Delsarte–Yudin bounds for 35 particles on the sphere S² with the flat-topped repulsion exp(−(r/0.8)⁴)

N = 35 classical particles lie on the unit sphere in ℝ³, and r is the chord between two. The energy E sums exp(−(r/0.8)⁴) over all 595 pairs, and E₀ is its minimum. Particles may coincide.

Bounds are rounded outwards (lower ones down, upper ones up). Gaps and the slack on the trial come from the printed bounds, and shares of the slack are rounded so that they add up.

Write exp(−(r/0.8)⁴) as f(t), with t = x·y = 1 − r²/2. The zonal polynomials of S² are P₁ = t, P₂ = (3t² − 1)/2, P₃ = (5t³ − 3t)/2, P₄ = (35t⁴ − 30t² + 3)/8, P₅ = (63t⁵ − 70t³ + 15t)/8, … By the addition theorem, each structure factor S_k = 1 + (2/35) Σ_pairs P_k(t) is a sum of squares. For h = Σ c_k P_k,
E = 612.5 c₀ − 17.5 h(1) + Σ_pairs (f − h) + 17.5 Σ_(k≥1) c_k S_k,
so E₀ ≥ 612.5 c₀ − 17.5 h(1) if h ≤ f and c₁, c₂, … ≥ 0. Numerically f = 0.142 + 0.349 P₁ + 0.379 P₂ + 0.253 P₃ + 0.0733 P₄ − 0.0536 P₅ − 0.0891 P₆ − 0.0603 P₇ + … The negative P₅ term rules out h = f.

Linear programs find h, and interval arithmetic proves h ≤ f. The dual optimum (uncertified) gives a particle w partners at each contact point t, and its first negative S_k shows the least degree worth trying next.
degree | t (w) with w ≥ 0.01 | f(t) | lower bound | next S_k ≤ −0.002 (k ≤ 30) | seconds
1 | −0.029 (34) | 3×10⁻⁵ | 0.01 | S₂ = −16 | 0.04
2 | −1 (8.5), 0.293 (25.5) | <10⁻¹², 0.008 | 3.3 | S₃ = −17 | 0.02
3 | −0.594 (16.8), 0.52 (17), 1 (0.13) | 2×10⁻¹¹, 0.105, 1 | 33.6 | S₄ = −11 | 0.03
4 | −1 (2.9), −0.443 (14.6), 0.451 (14.5), 1 (1.9) | <10⁻¹², 1×10⁻⁹, 0.053, 1 | 46.445 | S₅ = −0.29 | 0.04
5 | −1 (2.9), −0.447 (14.6), 0.447 (14.6), 1 (1.9) | <10⁻¹², 1×10⁻⁹, 0.05, 1 | 46.451 | – | 0.04

The best of 300 descents puts the particles on 12 sites, to within r = 0.02: 11 sites holding 3 and 1 site holding 2. Pairs of sites lie at t = −1 (×1), −0.999 (×5), −0.467 (×5), −0.461 (×5), −0.450 (×10), −0.439 (×5), −0.414 (×5), 0.438 (×10), 0.439 (×5), 0.442 (×5), 0.460 (×5), 0.467 (×5). Its S_k start 0.0094, 0.017, 0.028, 0.047, 0.098, 15, 0.018. Its verified energy gives 46.451 ≤ E₀ ≤ 46.817. Random positions average 84.37, so the correlation energy (the amount that the upper bound saves) is 37.55. Relative to the correlation energy, the gap is 125% at degree 1, 116% at 2, 35% at 3, 0.99% at 4 and 0.97% at 5.

A short certificate is exactly
h = 0.10437 + 0.2783 P₁ + 0.3146 P₂ + 0.2217 P₃ + 0.081 P₄,
with h ≤ f proved on 17 subintervals. It has h(1) = 0.99997 against f(1) = 1, so E₀ ≥ 46.427. Its slack on the trial is 0.390. From unrounded values, the S_k supply 80.1% of that, including S₁ (11.7%), S₂ (23.6%), S₃ (27.5%) and S₄ (17.3%). The table shares out the rest, assigning the trial's pairs to the nearest local minimum of f − h.
t | P₁, P₂, P₃, P₄ | f | h | pairs | share of slack
−1 | −1, 1, −1, 1 | <10⁻¹² | −0.00003 | 51 | 1.2%
−0.444 | −0.444, −0.204, 0.447, −0.194 | 1×10⁻⁹ | −0.00006 | 255 | 7.1%
0.451 | 0.451, −0.195, −0.447, −0.207 | 0.05269 | 0.05268 | 255 | 11.3%
1 | 1, 1, 1, 1 | 1.00000 | 0.99997 | 34 | 0.3%

The same h gives E₀ ≥ 0.052185N² − 0.499985N for every N.
N | lower | trial's sites × occupancy | upper
33 | 40.329 | 9×3 + 3×2 | 41.220
34 | 43.326 | 10×3 + 2×2 | 43.986
35 | 46.427 | 11×3 + 1×2 | 46.817
36 | 49.632 | 1×4 + 10×3 + 1×2 | 50.500
37 | 52.941 | 1×4 + 11×3 | 53.354

Must particles come close? If all pairs have r ≥ r₀, h ≤ f is only needed there, and degree 30 gives E ≥ 46.499 for r₀ = 0.02, E ≥ 46.751 for r₀ = 0.05 and E ≥ 47.689 for r₀ = 0.1. The last exceeds the upper bound, so every ground state has a pair with r < 0.1.